First stop band for sound in a laminate of two layers

Longitudinal waves cross an infinite laminate of period 1, obeying −(p u′)′ = λ w u with λ = (2πν)². Its layers have thicknesses d = 0.2 and 0.8, moduli p = 4 and 50, and densities w = 2 and 12. Bound the frequencies ν₁ and ν₂ at the edges of the first gap.

Bounds are rounded outwards (lower ones down, upper ones up). Percentages come from the printed numbers, and those after “at least” are rounded down.

The edges are the two lowest antiperiodic eigenvalues λⱼ = 1/xⱼ, and by Hadamard's theorem the period's transfer matrix has (2 + tr T)/4 = Π(1 − λxⱼ). A layer with r = d/p, m = wd and φ² = λrm multiplies (u, pu′) by [[cos φ, r sin φ/φ], [−λm sin φ/φ, cos φ]]. The running product T is a power series with exact rational coefficients, shown here cut short and rounded:

through layer | r | m | T₁₁ | T₁₂ | T₂₁ | T₂₂
1 | 0.05 | 0.4 | 1 − 0.01λ + 1.6667×10⁻⁵λ² | 0.05 − 0.00016667λ | −0.4λ + 0.0013333λ² | 1 − 0.01λ + 1.6667×10⁻⁵λ²
2 | 0.016 | 9.6 | 1 − 0.0932λ + 0.0019529λ² | 0.066 − 0.0045763λ | −10λ + 0.37381λ² | 1 − 0.5668λ + 0.015656λ²

The full, unrounded product has
(2 + tr T)/4 ≈ 1 − 0.165 λ + 0.00440215 λ² − 4.27667×10⁻⁵ λ³ + 2.18384×10⁻⁷ λ⁴ − 6.91019×10⁻¹⁰ λ⁵ + …

The xⱼ are the Green's operator's eigenvalues, all positive, and Newton's identities give its traces sₙ = Σ xⱼⁿ:
s₁ = Σr Σm/4 = 0.066×10/4 = 0.165
s₂ ≈ 0.165 s₁ − 0.00440215 × 2 ≈ 0.0184207
s₃ ≈ 0.165 s₂ − 0.00440215 s₁ + 4.27667×10⁻⁵ × 3 ≈ 0.00244136
s₄ ≈ 0.165 s₃ − 0.00440215 s₂ + 4.27667×10⁻⁵ s₁ − 2.18384×10⁻⁷ × 4 ≈ 0.000327917
s₅ ≈ 0.165 s₄ − 0.00440215 s₃ + 4.27667×10⁻⁵ s₂ − 2.18384×10⁻⁷ s₁ + 6.91019×10⁻¹⁰ × 5 ≈ 4.41143×10⁻⁵

Since x₁ ≤ s₁, ν₁ ≥ 0.391 (Lyapunov, Krein). The ratio sₙ/sₙ₋₁ bounds x₁ from below, being a weighted mean of the xⱼ. Likewise the roots of (s₃ − xs₂)(s₅ − xs₄) = (s₄ − xs₃)² are Ritz values, and bound x₁ and x₂ from below. From these s₂ to s₅, x² − 0.15024x + 0.0021107 ≈ 0, so x₁ ≥ 0.13455 and x₂ ≥ 0.0156. Each leaves less of s₅ for the other: x₁⁵ + x₂⁵ ≤ s₅, with x₂ ≤ x₁, gives x₁ ≤ 0.13456 and x₂ ≤ 0.0278. The exact traces confirm all four. Without rounding, in terms of ν = 1/(2π√x), and ending at other traces, against a true gap of about 0.7855 (uncertified, from the roots of 2 + tr T):

last trace | ν₁ | ν₂ | share of the gap proved
1 | ≥ 0.391 | ≥ 0.554 | none
2 | [0.432, 0.477] | ≥ 0.572 | 12.1%
3 | [0.4337, 0.4372] | ≥ 0.723 | 36.4%
4 | [0.43386, 0.43405] | [0.883, 1.643] | 57.2%
5 | [0.4338734, 0.4338777] | [1.07, 1.28] | 81.0%
6 | [0.4338739, 0.4338741] | [1.174, 1.229] | 94.2%
7 | [0.4338739, 0.4338740] | [1.209, 1.222] | 98.7%
8 | [0.4338739, 0.4338740] | [1.2172, 1.2198] | 99.7%
9 | [0.4338739, 0.4338740] | [1.21895, 1.21950] | 99.9%

Nine traces take 6 ms and forbid 0.4338740 < ν < 1.21895, a band 95% as wide as its central frequency. By their upper bounds, the two edges supply at least 81% and 10% of s₁, and 99% and 0.20% of s₃. The travel time is Σ√(rm) ≈ 0.14142 + 0.39192, so Bragg's condition gives ν ≈ 0.937, inside the gap.